Testing six moments of two qubits

X, Y, Z are Pauli matrices. Does any state have these means?
  (a) ⟨X₂⟩ = −0.1, ⟨Z₁⟩ = −0.3, ⟨Z₂⟩ = 0, ⟨X₁X₂⟩ = −0.6, ⟨X₁Z₂⟩ = −0.8, ⟨Z₁Z₂⟩ = 0.5
  (b) ⟨X₂⟩ = 0, ⟨Z₁⟩ = 0, ⟨Z₂⟩ = 0.1, ⟨X₁X₂⟩ = −0.7, ⟨X₁Z₂⟩ = −0.8, ⟨Z₁Z₂⟩ = 0.6
  (c) ⟨X₂⟩ = 0, ⟨Z₁⟩ = −0.2, ⟨Z₂⟩ = 0.1, ⟨X₁X₂⟩ = −0.6, ⟨X₁Z₂⟩ = −0.8, ⟨Z₁Z₂⟩ = 0.6
  (d) ⟨X₂⟩ = −0.6, ⟨Z₁⟩ = 0, ⟨Z₂⟩ = −0.2, ⟨X₁X₂⟩ = 1, ⟨X₁Z₂⟩ = 0, ⟨Z₁Z₂⟩ = −0.6

(a) For A = x₁ + x₂·X₁X₂ + x₃·iY₁X₂ + x₄·X₁Z₂ + x₅·iX₁Y₂ with real x, every state has ⟨A†A⟩ = xᵀMx ≥ 0. Here Mᵢⱼ is the real part of ⟨Oᵢ†Oⱼ⟩, for the operators O in A:
  M₁₁ = 1; M₁₂ = ⟨X₁X₂⟩; M₁₃ = 0; M₁₄ = ⟨X₁Z₂⟩; M₁₅ = 0
  M₂₂ = 1; M₂₃ = −⟨Z₁⟩; M₂₄ = 0; M₂₅ = −⟨Z₂⟩
  M₃₃ = 1; M₃₄ = 0; M₃₅ = ⟨Z₁Z₂⟩
  M₄₄ = 1; M₄₅ = ⟨X₂⟩
  M₅₅ = 1
With the given numbers, M = [[1, −0.6, 0, −0.8, 0], [−0.6, 1, 0.3, 0, 0], [0, 0.3, 1, 0, 0.5], [−0.8, 0, 0, 1, −0.1], [0, 0, 0.5, −0.1, 1]]. No principal 2 × 2 minor is negative. Completing squares,
  10xᵀMx = (2/5)(5x₁ − 3x₂ − 4x₄)² + (1/10)(3x₂ + 10x₃ + 5x₅)² + (1/30)(−3x₂ − 2x₄ + 15x₅)² + (1/130)(26x₂ − 25x₄)² − (523/390)x₄².

The squared forms are independent, so a negative coefficient makes xᵀMx negative for some x, and no state has these means. For example, A = 3 + 2X₁X₂ − iY₁X₂ + 2X₁Z₂ + iX₁Y₂ demands 19 + 12⟨X₁X₂⟩ + 12⟨X₁Z₂⟩ + 4⟨Z₁⟩ − 4⟨Z₂⟩ − 2⟨Z₁Z₂⟩ + 4⟨X₂⟩ ≥ 0, but 19 + 12·(−0.6) + 12·(−0.8) + 4·(−0.3) − 2·0.5 + 4·(−0.1) = −0.4.

(b) With the given numbers, M = [[1, −0.7, 0, −0.8, 0], [−0.7, 1, 0, 0, −0.1], [0, 0, 1, 0, 0.6], [−0.8, 0, 0, 1, 0], [0, −0.1, 0.6, 0, 1]]. Completing squares,
  10xᵀMx = (2/5)(5x₃ + 3x₅)² + (2/5)(−4x₁ + 5x₄)² + (1/90)(18x₁ − 35x₂)² + (1/160)(−5x₂ + 32x₅)² − (1085/288)x₂².

No state has these means: A = 2 + X₁X₂ + 2X₁Z₂ demands 9 + 4⟨X₁X₂⟩ + 8⟨X₁Z₂⟩ ≥ 0, but 9 + 4·(−0.7) + 8·(−0.8) = −0.2.

(c) With the given numbers, M = [[1, −0.6, 0, −0.8, 0], [−0.6, 1, 0.2, 0, −0.1], [0, 0.2, 1, 0, 0.6], [−0.8, 0, 0, 1, 0], [0, −0.1, 0.6, 0, 1]]. Completing squares,
  10xᵀMx = (2/5)(−4x₁ + 5x₄)² + (2/5)(3x₁ − 5x₂)² + (2/5)(x₂ + 5x₃ + 3x₅)² + (1/160)(−11x₂ + 32x₅)² − (37/32)x₂².

No state has these means: A = 3 + 2X₁X₂ − iY₁X₂ + 2X₁Z₂ + iX₁Y₂ demands 19 + 12⟨X₁X₂⟩ + 12⟨X₁Z₂⟩ + 4⟨Z₁⟩ − 4⟨Z₂⟩ − 2⟨Z₁Z₂⟩ + 4⟨X₂⟩ ≥ 0, but 19 + 12·(−0.6) + 12·(−0.8) + 4·(−0.2) − 4·0.1 − 2·0.6 = −0.2.

(d) With the given numbers, M = [[1, 1, 0, 0, 0], [1, 1, 0, 0, 0.2], [0, 0, 1, 0, −0.6], [0, 0, 0, 1, −0.6], [0, 0.2, −0.6, −0.6, 1]]. Completing squares,
  5xᵀMx = 5(x₁ + x₂)² + (1/5)(5x₃ − 3x₅)² + (1/5)(5x₄ − 3x₅)² + (1/35)(5x₂ + 7x₅)² − (5/7)x₂².

No state has these means: A = 2 − 2X₁X₂ + iY₁X₂ + X₁Z₂ + iX₁Y₂ demands 11 − 8⟨X₁X₂⟩ + 4⟨X₁Z₂⟩ + 4⟨Z₁⟩ + 4⟨Z₂⟩ + 2⟨Z₁Z₂⟩ + 2⟨X₂⟩ ≥ 0, but 11 − 8 + 4·(−0.2) + 2·(−0.6) + 2·(−0.6) = −0.2.